Extinction rate of a population with infection, one-way infection, pair annihilation and gap filling

Each site of an infinite chain is empty (0) or holds a particle (1). Strings of adjacent sites change as follows:
1 → 0 at rate 1
10 → 11 and 01 → 11 at rate 0.25 each
10 → 11 at rate 1
11 → 00 at rate 0.5
101 → 111 at rate 0.75
Bound the gap α above the empty state: the supremum of the rates at which the mean particle number decays exponentially from every finite start.

Bounds are rounded outwards (lower ones down, upper ones up). The percentage width comes from the printed bounds.

Let [w] count the occurrences of a pattern w, with * for any site, and let a prime denote the expected rate of change. Empty sites can be eliminated, as in [10] = [1] − [11]. Then
[1]′ = 0.5[1] − 2.5[11] + 0.75[1*1] − 0.75[111]
[11]′ = 1.5[1] − 4[11] + 3[1*1] − 4[111]
[1*1]′ = 1.5[11] − 2[1*1] − 2.5[111] + 1.5[1**1] − [11*1] − 1.5[1111]
[111]′ = 1.5[11] + 2.25[1*1] − 7.75[111] + 2[1*11] + [11*1] − 4[1111]

Lower bounds. These equations need not close. It is enough to find a combination F, at least a multiple of the particle number, with F′ ≤ −γF in every finite configuration; then α ≥ γ.
- F = [1] has F′ = 0.5[1] − 2.5[11] + 0.75[1*1] − 0.75[111]. On the configurations 1, 11, 101, 111, 1001, 1011, 1101, 1111, −F′/F is −0.50, 0.75, −0.88, 1.17, −0.50, 0.08, 0.08, 1.38. In general −F′ + 1.25F = 3.25[11] + 0.75[001] ≥ 0, which does not show decay.
- F = 15[1] − 8[11] = 7[1] + 8[01] has F′ = −4.5[1] − 5.5[11] − 12.75[1*1] + 20.75[111]. On the configurations 1, 11, 101, 111, 1001, 1011, 1101, 1111, −F′/F is 0.30, 0.66, 0.73, 0.57, 0.30, 0.86, 0.86, 0.51. In general −F′ − 0.28F = 0.04[1] + 0.26[01] + 8[011] + 12.75[101] ≥ 0, so α ≥ 0.28.
- F = 12[1] − 8[11] − 2[1*1] + 3[111] = 5[1] + 4[01] + 2[001] + [010] has F′ = −6[1] + 3.5[11] − 4.25[1*1] + 4.75[111] − 3[1**1] + 6[1*11] + 5[11*1] − 9[1111]. On the configurations 1, 11, 101, 111, 1001, 1011, 1101, 1111, −F′/F is 0.50, 0.53, 0.74, 0.50, 0.63, 0.61, 0.64, 0.52. In general −F′ − 0.5F = 0.25[101] + 2[0101] + 0.5[0110] + 3[1001] + 3[1010] + 0.5[1111] ≥ 0, so α ≥ 0.5.

Upper bounds. Ending the process once its particles span more than 3 sites only speeds the decay. The shapes 1, 11, 101, 111 then have the generator G = [[−2.5,1.5,0,0], [2,−4,0,1.5], [2,0,−5.75,2.25], [1,2,1,−5.5]]. The vector f = (34, 36, 27, 29) has −Gf = (31, 32.5, 22, 26.5) ≤ 0.914f, so α ≤ 0.914. Widths 2, 4, 6, 9, 12 with f optimized give 1.37, 0.724, 0.592, 0.5467, 0.5389 (the last in 4 s).

An F with F′ ≥ −γF likewise gives α ≤ γ. Linear programs over the patterns up to each length, verified in integers, give:
length | α ≥ | α ≤ | seconds
1 | fails (≈ −1.3) | 2.00 | 0.2
2 | 0.297 | 0.979 | 0.2
3 | 0.506 | 0.743 | 0.2
4 | 0.5303 | 0.626 | 0.4
5 | 0.5361 | 0.579 | 0.3
6 | 0.5369 | 0.559 | 0.7
8 | 0.5371 | 0.5433 | 12

So 0.5371 ≤ α ≤ 0.5389, a width of 0.33% of the upper bound. Of the lengths tried, 2 is the first to prove exponential extinction.